A lower bound worked in full for 1,4-diazabutadiene (HNCHCHNH) with C1–C2 at 1.8 Å, (4e, 4o)

The model geometry is planar C2h, with these bond lengths in Å: C1–N1, C2–N2 1.26; C1–C2 1.48; N1–H1, N2–H4 1.02; C1–H2, C2–H3 1.09. Angles: N1–C1–C2 127°, H2–C1–C2 116°, H1–N1–C1 115°. Dihedrals: N1–C1–C2–N2 180°, H1–N1–C1–C2 0°. From there C1–C2 is set to 1.8 Å, the pieces moving rigidly. H is the Coulomb Hamiltonian of 4 electrons in the 4 natural orbitals of a ¹Ag CASSCF/6-31G solution, with 13 inner orbitals (6 ag, 1 au, 6 bu) kept full.

Orbitals (C2h labels; main atomic weights):
1 (bg): π(C–N); N 2p 62%, C 2p 38%
2 (ag): σ(C1–C2); C 2p 72%, C 2s 22%
3 (bu): σ*(C1–C2); C 2p 61%, C 2s 31%
4 (bg): π*(C–N, C–C); C 2p 61%, N 2p 38%

With E_pq = Σ_σ a†_pσ a_qσ, and leaving out the constant energy of the nuclei and inner orbitals, H = Σ h_pq E_pq + ½ Σ (pq|rs)(E_pq E_rs − δ_qr E_ps). The integrals below, rounded to whole millihartrees (mEh), define this finite model, whose lower bounds say nothing about the continuum. Those not related to them by permutation symmetry are zero.
h₁₁ = −1423, h₂₂ = −1777, h₃₃ = −1266, h₄₄ = −1080, h₁₄ = 127
(11|11) = 343, (22|22) = 565, (33|33) = 600, (44|44) = 383, (11|22) = 321, (11|33) = 337, (11|44) = 350, (22|33) = 564, (22|44) = 377, (33|44) = 401
(12|12) = 6, (13|13) = 11, (14|14) = 82, (23|23) = 162, (24|24) = 13, (34|34) = 23
(11|14) = 17, (12|24) = −8, (13|34) = −14, (14|22) = −77, (14|33) = −85, (14|44) = −13

Enclose its lowest singlet energy E by a trial state and a certificate short enough to check.

Energy bounds are rounded outwards (lower ones down, upper ones up), and floors on eigenvalues and the certificate's constant are rounded down. Gaps come from the printed energies.

The determinant Φ with occupations |2200⟩ has E₀ = 2h₁₁ + 2h₂₂ + (11|11) + (22|22) + 4(11|22) − 2(12|12) = −4220. These orthogonal functions have its spin:
E₃₂²Φ/2, with coupling to Φ (23|23) = 162, lies −2h₂₂ + 2h₃₃ − (22|22) + (33|33) − 4(11|22) + 4(11|33) + 2(12|12) − 2(13|13) = 1111 above it
E₄₁²Φ/2, with coupling to Φ (14|14) = 82, lies −2h₁₁ + 2h₄₄ − (11|11) + (44|44) − 4(11|22) + 4(22|44) + 2(12|12) − 2(24|24) = 936 above it
On Φ and these, H − E₀ has the lower triangle [0; 162, 1111; 82, 0, 936]. The coefficients 1, −0.14, −0.08 give E ≤ −4220 − 30.714/1.026 ≤ −4249.93. Full CI, which is numerically exact, gives E ≤ −4250.392, so the correlation energy E₀ − E is 30.392 mEh.

On 4 electrons, H is a sum over pairs of K = (h + h′)/3 + v, where h and h′ act on the pair's two electrons and v is their repulsion. A singlet has on average 3 singlet and 3 triplet pairs. Each costs at least K's lowest eigenvalue for its spin (the D condition). The normalized pair 11 has 2×(−1423)/3 + 343 = −605.7, and 12 has (−1423 − 1777)/3 + 321 ± 6. Here are K's blocks, as rounded lower triangles, each with a floor on its eigenvalues that was proved by exact elimination.
Singlet 11, 14, 22, 33, 44: [−605.7; 83.9, −402.3; 6.0, −11.3, −619.7; 11.0, −19.8, 162.0, −244.0; 82.0, 41.5, 13.0, 23.0, −337.0] ≥ −680.2
Singlet 12, 24: [−739.7; −42.7, −562.3] ≥ −749.5
Singlet 13, 34: [−548.3; −56.7, −358.0] ≥ −564.0
Singlet 23: at least −288.4
Triplet 12, 24: [−751.7; 26.7, −588.3] ≥ −756.0
Triplet 13, 34: [−570.3; 28.7, −404.0] ≥ −575.2
Triplet 14: at least −566.4
Triplet 23: at least −612.4
So E ≥ −3×749.5 − 3×756.0 = −4516.5, a gap of 876% of the correlation energy.

Holes give the Q condition. The full shell has the Fock elements F₁₁ = −1423 + 343 + 2×321 − 6 + 2×337 − 11 + 2×350 − 82 = 837, F₂₂ = −1777 + 565 + 2×321 − 6 + 2×564 − 162 + 2×377 − 13 = 1131, F₃₃ = −1266 + 600 + 2×337 − 11 + 2×564 − 162 + 2×401 − 23 = 1742, F₄₄ = −1080 + 383 + 2×350 − 82 + 2×377 − 13 + 2×401 − 23 = 1441 and F₁₄ = −171, and the energy tr(h + F) = −395. Its 4 holes have −F for h and the same repulsion, and form 3 singlet and 3 triplet pairs.
Singlet 11, 14, 22, 33, 44: [−215.0; 104.7, −327.3; 6.0, −11.3, −189.0; 11.0, −19.8, 162.0, −561.3; 82.0, 62.2, 13.0, 23.0, −577.7] ≥ −633.1
Singlet 12, 24: [−329.0; −28.0, −467.3] ≥ −472.8
Singlet 13, 34: [−511.7; −42.0, −637.0] ≥ −649.8
Singlet 23: at least −231.7
Triplet 12, 24: [−341.0; 12.0, −493.3] ≥ −494.3
Triplet 13, 34: [−533.7; 14.0, −683.0] ≥ −684.4
Triplet 14: at least −491.4
Triplet 23: at least −555.7
So E ≥ −395 − 3×649.8 − 3×684.4 = −4397.6, a gap of 484%.

Subtracting squares first does better. Let γ_pq = ⟨E_pq⟩ and Γ_pq,rs = Σ_στ ⟨a†_pσ a†_qτ a_sτ a_rσ⟩ = Γ_qp,sr = Γ_rs,pq in a real state, so that ⟨H⟩ = Σ h_pq γ_pq + ½ Σ (pr|qs) Γ_pq,rs. ‖B‖² is ⟨B†B⟩ summed over any spin components, P†_pq = a†_p↑a†_q↓ + a†_q↑a†_p↓ (one term if p = q), and σ_pq = a†_p σ a_q with Pauli's matrices.
s₁ = ‖P†₁₁ + 0.99P†₁₄ + 0.09P†₄₄‖² = 2.9683 − 1.9801γ₁₁ − 0.9882γ₄₄ − 2.1582γ₁₄ + 0.5Γ₁₁,₁₁ + 0.9801Γ₁₄,₁₄ + 0.9801Γ₁₄,₄₁ + 0.00405Γ₄₄,₄₄ + 1.98Γ₁₁,₁₄ + 0.09Γ₁₁,₄₄ + 0.1782Γ₁₄,₄₄
s₂ = ‖σ₃₃ − 0.04σ₁₄‖² = 3γ₃₃ + 0.0048γ₄₄ − 0.0032Γ₁₄,₁₄ − 0.0016Γ₁₄,₄₁ − 3Γ₃₃,₃₃ + 0.16Γ₁₃,₃₄ + 0.08Γ₁₃,₄₃
s₃ = ‖P†₂₂ + 0.14P†₃₃ + 0.02P†₄₄ + 0.01P†₁₁‖² = 1.0201 − 0.0001γ₁₁ − γ₂₂ − 0.0196γ₃₃ − 0.0004γ₄₄ + 0.00005Γ₁₁,₁₁ + 0.5Γ₂₂,₂₂ + 0.0098Γ₃₃,₃₃ + 0.0002Γ₄₄,₄₄ + 0.01Γ₁₁,₂₂ + 0.0014Γ₁₁,₃₃ + 0.0002Γ₁₁,₄₄ + 0.14Γ₂₂,₃₃ + 0.02Γ₂₂,₄₄ + 0.0028Γ₃₃,₄₄
s₄ = ‖σ₂₂ + 0.08σ₁₄‖² = 3γ₂₂ + 0.0192γ₄₄ − 0.0128Γ₁₄,₁₄ − 0.0064Γ₁₄,₄₁ − 3Γ₂₂,₂₂ − 0.32Γ₁₂,₂₄ − 0.16Γ₁₂,₄₂
s₅ = ‖σ₁₄ − 0.09σ₄₁ + 0.04σ₃₃‖² = 0.0243γ₁₁ + 0.0048γ₃₃ + 3γ₄₄ − 2.0162Γ₁₄,₁₄ − 1.0081Γ₁₄,₄₁ − 0.0048Γ₃₃,₃₃ + 0.54Γ₁₁,₄₄ − 0.1456Γ₁₃,₃₄ − 0.0728Γ₁₃,₄₃

In ⟨H⟩ − 85.9s₁ − 80.2s₂ − 467s₃ − 52.3s₄ − 133.5s₅, these coefficients change:
constant: −2.9683×85.9 − 1.0201×467 ≥ −731.37
γ₁₁: −1423 + 1.9801×85.9 + 0.0001×467 − 0.0243×133.5 ≈ −1256.11
γ₂₂: −1777 + 467 − 3×52.3 = −1466.9
γ₃₃: −1266 − 3×80.2 + 0.0196×467 − 0.0048×133.5 ≈ −1498.09
γ₄₄: −1080 + 0.9882×85.9 − 0.0048×80.2 + 0.0004×467 − 0.0192×52.3 − 3×133.5 ≈ −1396.82
γ₁₄: 254 + 2.1582×85.9 ≈ 439.39
Γ₁₁,₁₁: 171.5 − 0.5×85.9 − 0.00005×467 ≈ 128.53
Γ₁₄,₁₄: 350 − 0.9801×85.9 + 0.0032×80.2 + 0.0128×52.3 + 2.0162×133.5 ≈ 535.9
Γ₁₄,₄₁: 82 − 0.9801×85.9 + 0.0016×80.2 + 0.0064×52.3 + 1.0081×133.5 ≈ 132.85
Γ₂₂,₂₂: 282.5 − 0.5×467 + 3×52.3 = 205.9
Γ₃₃,₃₃: 300 + 3×80.2 − 0.0098×467 + 0.0048×133.5 ≈ 536.66
Γ₄₄,₄₄: 191.5 − 0.00405×85.9 − 0.0002×467 ≈ 191.06
Γ₁₁,₁₄: 34 − 1.98×85.9 ≈ −136.08
Γ₁₁,₂₂: 6 − 0.01×467 = 1.33
Γ₁₁,₃₃: 11 − 0.0014×467 ≈ 10.35
Γ₁₁,₄₄: 82 − 0.09×85.9 − 0.0002×467 − 0.54×133.5 ≈ 2.09
Γ₁₂,₂₄: −16 + 0.32×52.3 ≈ 0.74
Γ₁₂,₄₂: −154 + 0.16×52.3 ≈ −145.63
Γ₁₃,₃₄: −28 − 0.16×80.2 + 0.1456×133.5 ≈ −21.39
Γ₁₃,₄₃: −170 − 0.08×80.2 + 0.0728×133.5 ≈ −166.7
Γ₁₄,₄₄: −26 − 0.1782×85.9 ≈ −41.31
Γ₂₂,₃₃: 162 − 0.14×467 = 96.62
Γ₂₂,₄₄: 13 − 0.02×467 = 3.66
Γ₃₃,₄₄: 23 − 0.0028×467 ≈ 21.69
Sharing each, unrounded, among its equal moments gives new integrals, and a new K.
Singlet 11, 14, 22, 33, 44: [−580.35; 7.34, −215.56; 1.33, −11.31, −566.13; 10.35, −19.80, 96.62, 74.60; 2.09, 74.36, 3.66, 21.69, −549.09] ≥ −580.89
Singlet 12, 24: [−580.67; 0.78, −564.57] ≥ −580.71
Singlet 13, 34: [−570.06; −20.81, −540.97] ≥ −580.92
Singlet 23: at least −262.33
Triplet 12, 24: [−592.67; −0.05, −590.57] ≥ −592.68
Triplet 13, 34: [−592.06; −0.58, −586.97] ≥ −592.13
Triplet 14: at least −481.27
Triplet 23: at least −586.33
So E ≥ −731.37 − 3×580.92 − 3×592.68 = −4252.17, a gap of 5.9%, and with the short trial state −4252.17 ≤ E ≤ −4249.93.

What each square buys, with the weights optimized afresh each time:
square | E ≥ with those up to it | E ≥ with all but it
s₁ | −4386.3 | −4311.2
s₂ | −4361.0 | −4267.6
s₃ | −4342.0 | −4361.0
s₄ | −4263.6 | −4342.0
s₅ | −4251.8 | −4263.6

A semidefinite program over all squares of aa, a†a† and a†a (DQG) certifies −4250.454 (a gap of 0.20%, in 0.02 s). Adding T1 and T2′, the sums of two squares of cubic operators whose three-electron terms cancel, gives −4250.394 (within 0.002 mEh).